A lower bound worked in full for the guanidinium ion (CH₆N₃⁺) with its H1–N1–C–N2 dihedral at 55°, (4e, 4o)

The model geometry is planar D3h, with these bond lengths in Å: each C–N 1.33; N1–H1, N1–H2, N2–H3, N2–H4, N3–H5, N3–H6 1.01. Angle: H1–N1–C 121°. From there the two halves turn rigidly about C–N1, until the dihedral H1–N1–C–N2 is 55°. H is the Coulomb Hamiltonian of 4 electrons in the 4 natural orbitals of a ¹A CASSCF/6-31G solution, with 14 inner orbitals (8 a, 6 b) kept full.

Orbitals (C2 labels; main atomic weights; outer means beyond the valence shells):
1 (a): σ(C–N1); N1 2p 43%, C 2p 33%
2 (b): N1 2p
3 (b): partly outer N1 p
4 (a): σ*(C–N1); C 2p 29%, N1 2p 29%, C 2s 22%

With E_pq = Σ_σ a†_pσ a_qσ, and leaving out the constant energy of the nuclei and inner orbitals, H = Σ h_pq E_pq + ½ Σ (pq|rs)(E_pq E_rs − δ_qr E_ps). The integrals below, rounded to whole millihartrees (mEh), define this finite model, whose lower bounds say nothing about the continuum. Those not related to them by permutation symmetry are zero.
h₁₁ = −2900, h₂₂ = −2328, h₃₃ = −1455, h₄₄ = −1780, h₁₄ = 287, h₂₃ = −382
(11|11) = 746, (22|22) = 607, (33|33) = 487, (44|44) = 762, (11|22) = 547, (11|33) = 511, (11|44) = 728, (22|33) = 516, (22|44) = 567, (33|44) = 544
(12|12) = 43, (13|13) = 19, (14|14) = 181, (23|23) = 130, (24|24) = 29, (34|34) = 40
(11|14) = −57, (11|23) = 106, (12|13) = 4, (12|24) = −21, (12|34) = −36, (13|24) = −20, (13|34) = −2, (14|22) = −127, (14|23) = −109, (14|33) = −73, (14|44) = −76, (22|23) = 167, (23|33) = 125, (23|44) = 133, (24|34) = 17

Enclose its lowest singlet energy E by a trial state and a certificate short enough to check.

Energy bounds are rounded outwards (lower ones down, upper ones up), and floors on eigenvalues and the certificate's constant are rounded down. Gaps come from the printed energies.

The determinant Φ with occupations |2200⟩ has E₀ = 2h₁₁ + 2h₂₂ + (11|11) + (22|22) + 4(11|22) − 2(12|12) = −7001. These orthogonal functions have its spin:
E₃₂E₄₁Φ, with squared norm 4 and coupling to Φ −2(13|24) + 4(14|23) = −396
E₄₁²Φ/2, with coupling to Φ (14|14) = 181, lies −2h₁₁ + 2h₄₄ − (11|11) + (44|44) − 4(11|22) + 4(22|44) + 2(12|12) − 2(24|24) = 2364 above it
E₃₂²Φ/2, with coupling to Φ (23|23) = 130
On Φ and these, H − E₀ has the lower triangle [0; −396, 8786; 181, −364, 2364; 130, −364, 0, 1530]. The coefficients 1, 0.04, −0.07, −0.07 give E ≤ −7001 − 38.005/1.0162 ≤ −7038.39. Full CI, which is numerically exact, gives E ≤ −7040.416, so the correlation energy E₀ − E is 39.416 mEh.

On 4 electrons, H is a sum over pairs of K = (h + h′)/3 + v, where h and h′ act on the pair's two electrons and v is their repulsion. A singlet has on average 3 singlet and 3 triplet pairs. Each costs at least K's lowest eigenvalue for its spin (the D condition). The normalized pair 11 has 2×(−2900)/3 + 746 = −1187.3, and 12 has (−2900 − 2328)/3 + 547 ± 43. Here are K's blocks, as rounded lower triangles, each with a floor on its eigenvalues that was proved by exact elimination.
Singlet 11, 14, 22, 23, 33, 44: [−1187.3; 54.7, −651.0; 43.0, −29.7, −945.0; 5.7, −56.0, 56.1, −615.0; 19.0, −2.8, 130.0, −3.3, −483.0; 181.0, 27.8, 29.0, 24.0, 40.0, −424.7] ≥ −1237.1
Singlet 12, 13, 24, 34: [−1152.7; −17.3, −921.7; −52.3, −145.0, −773.3; −129.0, 20.7, 22.7, −494.3] ≥ −1186.7
Triplet 12, 13, 24, 34: [−1238.7; −25.3, −959.7; 10.3, 73.0, −831.3; 89.0, −24.7, −11.3, −574.3] ≥ −1252.8
Triplet 14, 23: [−1013.0; −16.0, −875.0] ≥ −1014.9
So E ≥ −3×1237.1 − 3×1252.8 = −7469.7, a gap of 1089% of the correlation energy.

Holes give the Q condition. The full shell has the Fock elements F₁₁ = −2900 + 746 + 2×547 − 43 + 2×511 − 19 + 2×728 − 181 = 1175, F₂₂ = −2328 + 607 + 2×547 − 43 + 2×516 − 130 + 2×567 − 29 = 1337, F₃₃ = −1455 + 487 + 2×511 − 19 + 2×516 − 130 + 2×544 − 40 = 1985, F₄₄ = −1780 + 762 + 2×728 − 181 + 2×567 − 29 + 2×544 − 40 = 2410, F₁₄ = −223 and F₂₃ = 367, and the energy tr(h + F) = −1556. Its 4 holes have −F for h and the same repulsion, and form 3 singlet and 3 triplet pairs.
Singlet 11, 14, 22, 23, 33, 44: [−37.3; 24.5, −286.0; 43.0, −29.7, −284.3; 5.7, −56.0, 63.2, −461.3; 19.0, −2.8, 130.0, 3.8, −836.3; 181.0, −2.4, 29.0, 24.0, 40.0, −844.7] ≥ −907.8
Singlet 12, 13, 24, 34: [−247.3; −12.3, −523.3; −73.7, −145.0, −653.0; −129.0, −0.7, 27.7, −881.0] ≥ −907.1
Triplet 12, 13, 24, 34: [−333.3; −20.3, −561.3; 31.7, 73.0, −711.0; 89.0, −3.3, −6.3, −961.0] ≥ −973.9
Triplet 14, 23: [−648.0; −16.0, −721.3] ≥ −724.7
So E ≥ −1556 − 3×907.8 − 3×973.9 = −7201.1, a gap of 408%.

Subtracting squares first does better. Let γ_pq = ⟨E_pq⟩ and Γ_pq,rs = Σ_στ ⟨a†_pσ a†_qτ a_sτ a_rσ⟩ = Γ_qp,sr = Γ_rs,pq in a real state, so that ⟨H⟩ = Σ h_pq γ_pq + ½ Σ (pr|qs) Γ_pq,rs. ‖B‖² is ⟨B†B⟩ summed over any spin components, P†_pq = a†_p↑a†_q↓ + a†_q↑a†_p↓ (one term if p = q), and T†_pq creates a normalized triplet pair.
s₁ = ‖T†₁₄‖² = 3 − 1.5γ₁₁ − 1.5γ₄₄ + 0.5Γ₁₄,₁₄ − 0.5Γ₁₄,₄₁
s₂ = ‖P†₁₁ + 0.33P†₂₂ + 0.1P†₄₄ + 0.06P†₃₃‖² = 1.1225 − γ₁₁ − 0.1089γ₂₂ − 0.0036γ₃₃ − 0.01γ₄₄ + 0.5Γ₁₁,₁₁ + 0.05445Γ₂₂,₂₂ + 0.0018Γ₃₃,₃₃ + 0.005Γ₄₄,₄₄ + 0.33Γ₁₁,₂₂ + 0.06Γ₁₁,₃₃ + 0.1Γ₁₁,₄₄ + 0.0198Γ₂₂,₃₃ + 0.033Γ₂₂,₄₄ + 0.006Γ₃₃,₄₄
s₃ = ‖E₁₄ − 0.47E₂₃ + 0.12E₄₁ − 0.12E₃₂‖² = 0.0144γ₁₁ + 0.0144γ₂₂ + 0.2209γ₃₃ + γ₄₄ + 1.0144Γ₁₄,₄₁ + 0.2353Γ₂₃,₃₂ + 0.24Γ₁₁,₄₄ − 0.3528Γ₁₂,₄₃ − 0.9688Γ₁₃,₄₂ + 0.1128Γ₂₂,₃₃
s₄ = ‖P†₂₂ + 0.38P†₂₃ + 0.11P†₃₃‖² = 1.3009 − 1.1444γ₂₂ − 0.1565γ₃₃ − 0.8436γ₂₃ + 0.5Γ₂₂,₂₂ + 0.1444Γ₂₃,₂₃ + 0.1444Γ₂₃,₃₂ + 0.00605Γ₃₃,₃₃ + 0.76Γ₂₂,₂₃ + 0.11Γ₂₂,₃₃ + 0.0836Γ₂₃,₃₃
s₅ = ‖P†₁₂ − 0.2P†₂₄ − 0.08P†₃₄‖² = 2.0928 − γ₁₁ − 1.04γ₂₂ − 0.0064γ₃₃ − 0.0464γ₄₄ + 0.4γ₁₄ − 0.032γ₂₃ + Γ₁₂,₁₂ + Γ₁₂,₂₁ + 0.04Γ₂₄,₂₄ + 0.04Γ₂₄,₄₂ + 0.0064Γ₃₄,₃₄ + 0.0064Γ₃₄,₄₃ − 0.4Γ₁₂,₂₄ − 0.16Γ₁₂,₃₄ − 0.4Γ₁₂,₄₂ − 0.16Γ₁₂,₄₃ + 0.032Γ₂₄,₃₄ + 0.032Γ₂₄,₄₃
s₆ = ‖P†₁₁ + 0.21P†₁₄ + 0.08P†₄₄‖² = 1.0946 − 1.0441γ₁₁ − 0.0505γ₄₄ − 0.4536γ₁₄ + 0.5Γ₁₁,₁₁ + 0.0441Γ₁₄,₁₄ + 0.0441Γ₁₄,₄₁ + 0.0032Γ₄₄,₄₄ + 0.42Γ₁₁,₁₄ + 0.08Γ₁₁,₄₄ + 0.0336Γ₁₄,₄₄
s₇ = ‖P†₂₂ − 0.36P†₁₄ + 0.1P†₃₃‖² = 1.2692 − 0.1296γ₁₁ − γ₂₂ − 0.01γ₃₃ − 0.1296γ₄₄ + 0.1296Γ₁₄,₁₄ + 0.1296Γ₁₄,₄₁ + 0.5Γ₂₂,₂₂ + 0.005Γ₃₃,₃₃ − 0.72Γ₁₄,₂₂ − 0.072Γ₁₄,₃₃ + 0.1Γ₂₂,₃₃
s₈ = ‖E₂₃ + 0.48E₁₄ + 0.06E₃₂ − 0.04E₄₁‖² = 0.0016γ₁₁ + 0.0036γ₂₂ + γ₃₃ + 0.2304γ₄₄ + 0.232Γ₁₄,₄₁ + 1.0036Γ₂₃,₃₂ − 0.0384Γ₁₁,₄₄ − 0.0224Γ₁₂,₄₃ + 0.9552Γ₁₃,₄₂ + 0.12Γ₂₂,₃₃
s₉ = ‖P†₂₂ − 0.34P†₁₁ + 0.09P†₃₃ + 0.01P†₄₄‖² = 1.1238 − 0.1156γ₁₁ − γ₂₂ − 0.0081γ₃₃ − 0.0001γ₄₄ + 0.0578Γ₁₁,₁₁ + 0.5Γ₂₂,₂₂ + 0.00405Γ₃₃,₃₃ + 0.00005Γ₄₄,₄₄ − 0.34Γ₁₁,₂₂ − 0.0306Γ₁₁,₃₃ − 0.0034Γ₁₁,₄₄ + 0.09Γ₂₂,₃₃ + 0.01Γ₂₂,₄₄ + 0.0009Γ₃₃,₄₄

In ⟨H⟩ − 284.6s₁ − 134s₂ − 462s₃ − 164.7s₄ − 111.9s₅ − 226.5s₆ − 64s₇ − 148s₈ − 12s₉, these coefficients change:
constant: −3×284.6 − 1.1225×134 − 1.3009×164.7 − 2.0928×111.9 − 1.0946×226.5 − 1.2692×64 − 1.1238×12 ≥ −1795.3
γ₁₁: −2900 + 1.5×284.6 + 134 − 0.0144×462 + 111.9 + 1.0441×226.5 + 0.1296×64 − 0.0016×148 + 0.1156×12 ≈ −1987.92
γ₂₂: −2328 + 0.1089×134 − 0.0144×462 + 1.1444×164.7 + 1.04×111.9 + 64 − 0.0036×148 + 12 ≈ −1939.73
γ₃₃: −1455 + 0.0036×134 − 0.2209×462 + 0.1565×164.7 + 0.0064×111.9 + 0.01×64 − 148 + 0.0081×12 ≈ −1677.34
γ₄₄: −1780 + 1.5×284.6 + 0.01×134 − 462 + 0.0464×111.9 + 0.0505×226.5 + 0.1296×64 − 0.2304×148 + 0.0001×12 ≈ −1822.93
γ₁₄: 574 − 0.4×111.9 + 0.4536×226.5 ≈ 631.98
γ₂₃: −764 + 0.8436×164.7 + 0.032×111.9 ≈ −621.48
Γ₁₁,₁₁: 373 − 0.5×134 − 0.5×226.5 − 0.0578×12 ≈ 192.06
Γ₁₂,₁₂: 547 − 111.9 = 435.1
Γ₁₂,₂₁: 43 − 111.9 = −68.9
Γ₁₄,₁₄: 728 − 0.5×284.6 − 0.0441×226.5 − 0.1296×64 ≈ 567.42
Γ₁₄,₄₁: 181 + 0.5×284.6 − 1.0144×462 − 0.0441×226.5 − 0.1296×64 − 0.232×148 ≈ −197.97
Γ₂₂,₂₂: 303.5 − 0.05445×134 − 0.5×164.7 − 0.5×64 − 0.5×12 ≈ 175.85
Γ₂₃,₂₃: 516 − 0.1444×164.7 ≈ 492.22
Γ₂₃,₃₂: 130 − 0.2353×462 − 0.1444×164.7 − 1.0036×148 ≈ −151.02
Γ₂₄,₂₄: 567 − 0.04×111.9 ≈ 562.52
Γ₂₄,₄₂: 29 − 0.04×111.9 ≈ 24.52
Γ₃₃,₃₃: 243.5 − 0.0018×134 − 0.00605×164.7 − 0.005×64 − 0.00405×12 ≈ 241.89
Γ₃₄,₃₄: 544 − 0.0064×111.9 ≈ 543.28
Γ₃₄,₄₃: 40 − 0.0064×111.9 ≈ 39.28
Γ₄₄,₄₄: 381 − 0.005×134 − 0.0032×226.5 − 0.00005×12 ≈ 379.6
Γ₁₁,₁₄: −114 − 0.42×226.5 = −209.13
Γ₁₁,₂₂: 43 − 0.33×134 + 0.34×12 = 2.86
Γ₁₁,₃₃: 19 − 0.06×134 + 0.0306×12 ≈ 11.33
Γ₁₁,₄₄: 181 − 0.1×134 − 0.24×462 − 0.08×226.5 + 0.0384×148 + 0.0034×12 ≈ 44.32
Γ₁₂,₂₄: −42 + 0.4×111.9 = 2.76
Γ₁₂,₃₄: −40 + 0.16×111.9 ≈ −22.1
Γ₁₂,₄₂: −254 + 0.4×111.9 = −209.24
Γ₁₂,₄₃: −218 + 0.3528×462 + 0.16×111.9 + 0.0224×148 ≈ −33.79
Γ₁₃,₄₂: −218 + 0.9688×462 − 0.9552×148 ≈ 88.22
Γ₁₄,₂₂: −42 + 0.72×64 = 4.08
Γ₁₄,₃₃: −4 + 0.072×64 ≈ 0.61
Γ₁₄,₄₄: −152 − 0.0336×226.5 ≈ −159.61
Γ₂₂,₂₃: 334 − 0.76×164.7 ≈ 208.83
Γ₂₂,₃₃: 130 − 0.0198×134 − 0.1128×462 − 0.11×164.7 − 0.1×64 − 0.12×148 − 0.09×12 ≈ 31.88
Γ₂₂,₄₄: 29 − 0.033×134 − 0.01×12 ≈ 24.46
Γ₂₃,₃₃: 250 − 0.0836×164.7 ≈ 236.23
Γ₂₄,₃₄: 266 − 0.032×111.9 ≈ 262.42
Γ₂₄,₄₃: 34 − 0.032×111.9 ≈ 30.42
Γ₃₃,₄₄: 40 − 0.006×134 − 0.0009×12 ≈ 39.19
Sharing each, unrounded, among its equal moments gives new integrals, and a new K.
Singlet 11, 14, 22, 23, 33, 44: [−941.17; 1.08, −900.84; 2.86, 2.88, −941.45; 5.66, −56.00, 1.18, −864.50; 11.33, 0.43, 31.88, 20.56, −634.44; 44.32, 36.10, 24.46, 24.04, 39.19, −456.08] ≥ −945.67
Singlet 12, 13, 24, 34: [−943.02; 6.42, −691.75; 2.09, 8.11, −667.17; −27.94, 30.33, 42.84, −584.19] ≥ −945.59
Triplet 12, 13, 24, 34: [−805.22; −1.58, −729.75; 0.67, −80.11, −716.22; 5.85, −34.33, 12.42, −662.76] ≥ −805.49
Triplet 14, 23: [−504.90; −16.00, −562.45] ≥ −566.61
So E ≥ −1795.3 − 3×945.67 − 3×805.49 = −7048.78, a gap of 21%, and with the short trial state −7048.78 ≤ E ≤ −7038.39.

What each square buys, with the weights optimized afresh each time:
square | E ≥ with those up to it | E ≥ with all but it
s₁ | −7319 | −7202.0
s₂ | −7176.9 | −7126.2
s₃ | −7114.7 | −7132.2
s₄ | −7109.5 | −7081.0
s₅ | −7087.9 | −7109.5
s₆ | −7059.6 | −7073.6
s₇ | −7051.4 | −7057.0
s₈ | −7048.5 | −7051.4
s₉ | −7048.4 | −7048.5

A semidefinite program over all squares of aa, a†a† and a†a (DQG) certifies −7041.003 (a gap of 1.5%, in 0.02 s). Adding T1 and T2′, the sums of two squares of cubic operators whose three-electron terms cancel, gives −7040.467 (a gap of 0.13%, in 0.04 s).